How much charge puts ClH¹⁷⁺'s 1sσ level at −200?

An electron in ℝ³ has H = −½Δ − λ(17/r_A + 1/r_B) in atomic units, with A and B fixed 0.15 apart. 1sσ is the lowest level with axial angular momentum 0. We enclose the coupling λ at which its energy is −200.

Bounds are rounded outwards (lower ones down, upper ones up), and the denominator ⟨P·WP⟩ is rounded down. Gaps come from the printed bounds.

Put ξ = (r_A+r_B)/0.15, η = (r_B−r_A)/0.15 and ψ = e^(−1.5ξ)P(ξ,η). Times 2r_Ar_B, the equation becomes LP = λWP, with W = 2.7ξ + 2.4η ≥ 0.3 and
LP = −(ξ²−1)(P_ξξ − 3P_ξ) − 2ξ(P_ξ − 1.5P) − (1−η²)(P_ηη − 2.25P) + 2ηP_η.
L is symmetric for the weight e^(−3ξ), under which ξ and η are independent, with ⟨ξ⟩ = 4/3, ⟨ξ²⟩ = 17/9, ⟨η²⟩ = 1/3, ⟨η⁴⟩ = 1/5, ⟨η⁶⟩ = 1/7, ⟨η⁸⟩ = 1/9, ⟨η¹⁰⟩ = 1/11 and ⟨η¹²⟩ = 1/13.

λ is the lowest eigenvalue of this problem, and Temple's bound needs a floor ρ under the second. The values of 1/λ are the eigenvalues of the attraction relative to −½Δ + 200. For one charge Z they are (1/20)Z times 1 (once), 1/2, 1/3, …, from hydrogen's levels at m = 0. By Weyl's inequality, the sum's second is at most A's second plus B's first. So 1/λ₂ ≤ (17/20)(1/2) + (1/20)(1), and ρ = 40/19 will do. Adding the two top ones already gives λ ≥ 10/9.

L acts as
L(1) = 2.25 + 3ξ − 2.25η²,
L(η) = 4.25η + 3ξη − 2.25η³,
L(η²) = −2 + 8.25η² + 3ξη² − 2.25η⁴,
L(η³) = −6η + 14.25η³ + 3ξη³ − 2.25η⁵,
L(η⁴) = −12η² + 22.25η⁴ + 3ξη⁴ − 2.25η⁶,
so P = 12 + 17η + 13η² + 7η³ + 2η⁴ has LP = 1 + 36ξ + 30.25η + 51ξη + 56.25η² + 39ξη² + 61.5η³ + 21ξη³ + 15.25η⁴ + 6ξη⁴ − 15.75η⁵ − 4.5η⁶ and WP = 32.4ξ + 28.8η + 45.9ξη + 40.8η² + 35.1ξη² + 31.2η³ + 18.9ξη³ + 16.8η⁴ + 5.4ξη⁴ + 4.8η⁵.
Then ⟨P·LP⟩/⟨P·WP⟩ ≈ 2692.025/2333.123, the mean, is between 1.15382 and 1.15383, so λ ≤ 1.15383. The residual f = LP − 1.15WP is
1 − 1.26ξ − 2.87η − 1.785ξη + 9.33η² − 1.365ξη² + 25.62η³ − 0.735ξη³ − 4.07η⁴ − 0.21ξη⁴ − 21.27η⁵ − 4.5η⁶.
Averaged over η, f² is about 12.84 − 15.11ξ + 4.964ξ², and its exact coefficients give ⟨f²⟩ ≤ 2.07. The variance is at most ⟨f²/W⟩/⟨P·WP⟩, and W ≥ 0.3 puts that under 2.07/(0.3×2333.123) ≤ 0.00296. Temple's bound, mean − variance/(ρ − mean), is λ ≥ 1.15382 − 0.00296/(40/19 − 1.15383) ≥ 1.1507.

Goerisch's device recovers what W ≥ 0.3 wastes: for any polynomial w, ⟨f²/W⟩ ≤ 2⟨fw⟩ − ⟨Ww²⟩ + ⟨(f−Ww)²⟩/0.3. From 6.90 at w = 0, the best w of degrees (0,1) in ξ and η gives 6.65 (λ ≥ 1.15082), (1,2) gives 4.69 (λ ≥ 1.15170), (1,4) gives 1.26 (λ ≥ 1.15325), (2,6) gives 0.499 (λ ≥ 1.15359) and (4,8) gives 0.473 (λ ≥ 1.15360).

At w = 0, dropping any term but the 12 from 12 + 17η + 13η² + 7η³ + 2η⁴ leaves only λ ≤ 1.37 without 17η, only λ ≤ 1.23 without 13η², [0.75, 1.17] without 7η³ and [1.111, 1.155] without 2η⁴.

Lehmann's method maximizes Temple's bound over all P of given degrees in ξ and η, still with ρ = 40/19. The small w has the same degrees as P, and the large w, which the gap refers to, one more in ξ and two more in η. Each row raises whichever degree turns out to help more.
degrees | λ ≥ (small w) | λ ≥ (large w) | λ ≤ | gap/λ | time
(0,0) | none | 0.435 | 1.528 | 95% | 1 ms
(0,1) | 0.583 | 1.100 | 1.216 | 10% | 2 ms
(0,2) | 1.093 | 1.144 | 1.160 | 1.4% | 3 ms
(0,3) | 1.1455 | 1.1521 | 1.1542 | 0.18% | 4 ms
(0,4) | 1.15237 | 1.15359 | 1.15382 | 0.020% | 6 ms
(0,5) | 1.15283 | 1.15369 | 1.15381 | 0.010% | 8 ms
(1,5) | 1.153707 | 1.153757 | 1.153769 | 0.0010% | 20 ms
(2,5) | 1.1537536 | 1.1537637 | 1.1537678 | 0.00036% | 50 ms
(2,6) | 1.15376267 | 1.15376662 | 1.15376750 | 7.6×10⁻⁵% | 70 ms

By scaling, charges 17 and 1 at the distance 0.15λ have the energy (−200)/λ². By the virial theorem, distance times energy falls as they part, so ClH¹⁷⁺ at 0.15 has 1sσ above (−200)/1.153766 ≥ −173.4.